Josephson array at offset charge 2/5 on the triangular lattice: moment bootstrap

On the infinite triangular lattice, each site has a phase θ and an integer charge n = −i∂/∂θ. A site has 6 neighbours. With ν = n − 2/5 and θ_ij = θ_i − θ_j,
H = ½ Σ ν_i² − (1/3) Σ_⟨ij⟩ cos θ_ij.
Bound the ground-state energy per site, e.

Bounds and proved ranges are rounded outwards (lower ends down, upper ends up). Gaps come from the rounded bounds.

A first lower bound is an uncertainty relation. Let C + iS = (1/3) Σ_j exp i(θ − θ_j) around a site, so that C² + S² ≤ 4. For A = ν − i(0.4)S, A†A ≥ 0 reads ν² ≥ 0.4C − 0.16S². A site's energy is at least ½ν² − ½C ≥ 0.08C² − 0.3C − 0.32, so e ≥ −0.60125. Using instead ν² ≥ 0.16 and C ≤ 2 gives −0.92.

Trial states give the upper bounds −0.339 from a mean-field product with ⟨n⟩ = 0.42 and |⟨exp iθ⟩| = 0.77; −0.345 from a product of clusters of 4 sites.

The bootstrap works with the moments of a large periodic lattice's ground state, which stays a ground state when averaged over the space group, complex conjugation and the global phase. Let 1 be a neighbour of site 0, with a prime for another such neighbour, and average over the choices. Products are Weyl-ordered. Then
e = ½⟨ν²⟩ − ⟨cos(θ₀ − θ₁)⟩.
Minimizing this under constraints that the ground state obeys gives a lower bound. For any operators O, the matrix ⟨O†O′⟩ is positive (positivity), and ⟨[H, O]⟩ = 0 (stationarity). As no O can lower the energy, the matrix G(O, O′) = ½⟨O†[H, O′] + O′†[H, O]⟩ is positive too (stability). For example,
⟨[H, ν₀ exp i(θ₀ − θ₁)]⟩ = −1/6 − (5/6)⟨cos(θ₁ − θ₁′)⟩ − ⟨ν₀ν₁ cos(θ₀ − θ₁)⟩ + ⟨ν₀² cos(θ₀ − θ₁)⟩ + (1/6)⟨cos(2θ₀ − 2θ₁)⟩ + (5/6)⟨cos(2θ₀ − θ₁ − θ₁′)⟩ = 0
G(exp(iθ), exp(iθ)) = 1/2 + ⟨ν⟩
G(exp(−iθ), exp(−iθ)) = 1/2 − ⟨ν⟩
G(exp i(θ₀ − θ₁), exp i(θ₀ − θ₁)) = 1

The first rung is positivity for the operators 1, ν₀, and ν_j and exp ±iθ_0j for the 6 neighbours j of site 0. Later rungs add stationarity and stability, which grow with the moments in use, and these groups of operators (not counting any that the first rung has):
phases (19 operators): exp iθ within two steps
far (60 operators): ν and exp iθ_ij on bonds with an end within one step
two-step (54 operators): exp iθ_ik for two-step paths ijk that contain site 0
doubles (12 operators): exp 2iθ_ij on bonds at site 0
kicks (76 operators): exp iθ_i times 1, ν_i, ν_j or exp iθ_ij, and adjoints, on the same bonds
currents (24 operators): ν_i exp ±iθ_ij there
integers: ⟨O†N(N − 1)O′⟩ is positive for phase factors O, as N = n₀ or n₀ + n_j is a whole number
Each dual certificate is checked in interval arithmetic. Its residual is controlled by a priori bounds from ⟨ν²⟩ ≤ 2.2, which holds because e is at most the energy of n = 0.

Each row keeps the earlier constraints. Where there was a choice, the first column shows the gap that each candidate would leave, and the best was taken. Gaps to −0.345 are relative to the best trial state's gain over the state n = 0, which is 0.08 + 0.345 = 0.425.
gap if added | added | moments | largest matrix | e ≥ | gap | seconds (other candidates excluded)
– | first rung | 16 | 20 | −0.484 | 33% | 0.01
phases 33%, far 29%, two-step 26%, doubles 22%, kicks 18%, currents 19%, integers 33%, stationarity 33%, stability 33% | kicks | 56 | 38 | −0.423 | 18% | 0.1
phases 18%, far 17%, two-step 18%, doubles 18%, currents 18%, integers 18%, stationarity 18%, stability 18% | far | 103 | 80 | −0.416 | 17% | 0.2
phases 17%, two-step 16%, doubles 16%, currents 15%, integers 17%, stationarity 16%, stability 17% | currents | 154 | 104 | −0.409 | 15% | 0.3
phases 15%, two-step 14%, doubles 13%, integers 14%, stationarity 14%, stability 15% | doubles | 185 | 116 | −0.402 | 13% | 0.5
phases 13%, two-step 13%, integers 13%, stationarity 13%, stability 13% | two-step | 304 | 158 | −0.400 | 13% | 1
phases 13%, integers 13%, stationarity 13%, stability 13% | integers | 666 | 158 | −0.399 | 13% | 2
phases 13%, stationarity 12%, stability 13% | stationarity | 666 | 158 | −0.398 | 12% | 2
phases 12%, stability 12% | phases | 666 | 158 | −0.398 | 12% | 2
– | stability | 726 | 158 | −0.398 | 12% | 2
The last rung has 33 stationarity equations. Its gap is 16% without currents, 14% without far, 13% without two-step, 13% without doubles, 13% without integers, 13% without stationarity and still 12% without any one of kicks, phases or stability.

Some optimal moments of the first and last rungs follow. They are uncertified, and quantities at an optimum use their unrounded values. Extremizing a moment on the last rung, with the energy held below the best trial state's, proves a range for it. A dash marks a first-rung moment that isn't in e.
moment | first rung | last rung | proved range
⟨ν⟩ | – | −0.005 | −0.15 to 0.17
⟨ν²⟩ | 0.39 | 0.52 | 0.42 to 0.72
⟨cos(θ₀ − θ₁)⟩ | 0.68 | 0.66 | 0.55 to 0.71
⟨ν₀ν₁⟩ | – | −0.07 | −0.15 to 0.05
⟨cos(2θ₀ − 2θ₁)⟩ | – | 0.19 | 0.08 to 0.23
The mean charge ⟨n⟩ = ⟨ν⟩ + 2/5 is strictly between 0 and 1, which excludes a Mott insulator of integer filling. In all, −0.398 ≤ e ≤ −0.345. Fitted to the last rung's moments, the operator A ≈ ν₀ + 0.0049 − 0.28i Σ_j sin θ_0j + 0.043i Σ_j sin 2θ_0j has ⟨A†A⟩ = 0.0079 before rounding, against 0.52 for its first term alone, so its square is a nearly tight constraint.

With kicks, far, currents, doubles and two-step added, at other Josephson couplings:
factor | e ≥ | trial state's e | ⟨ν⟩
1/4 | −0.020 | 0.040 | −0.35 to 0.35
1/2 | −0.111 | −0.069 | −0.29 to 0.29
2 | −1.111 | −1.066 | −0.30 to 0.30
4 | −2.71 | −2.60 | −0.47 to 0.47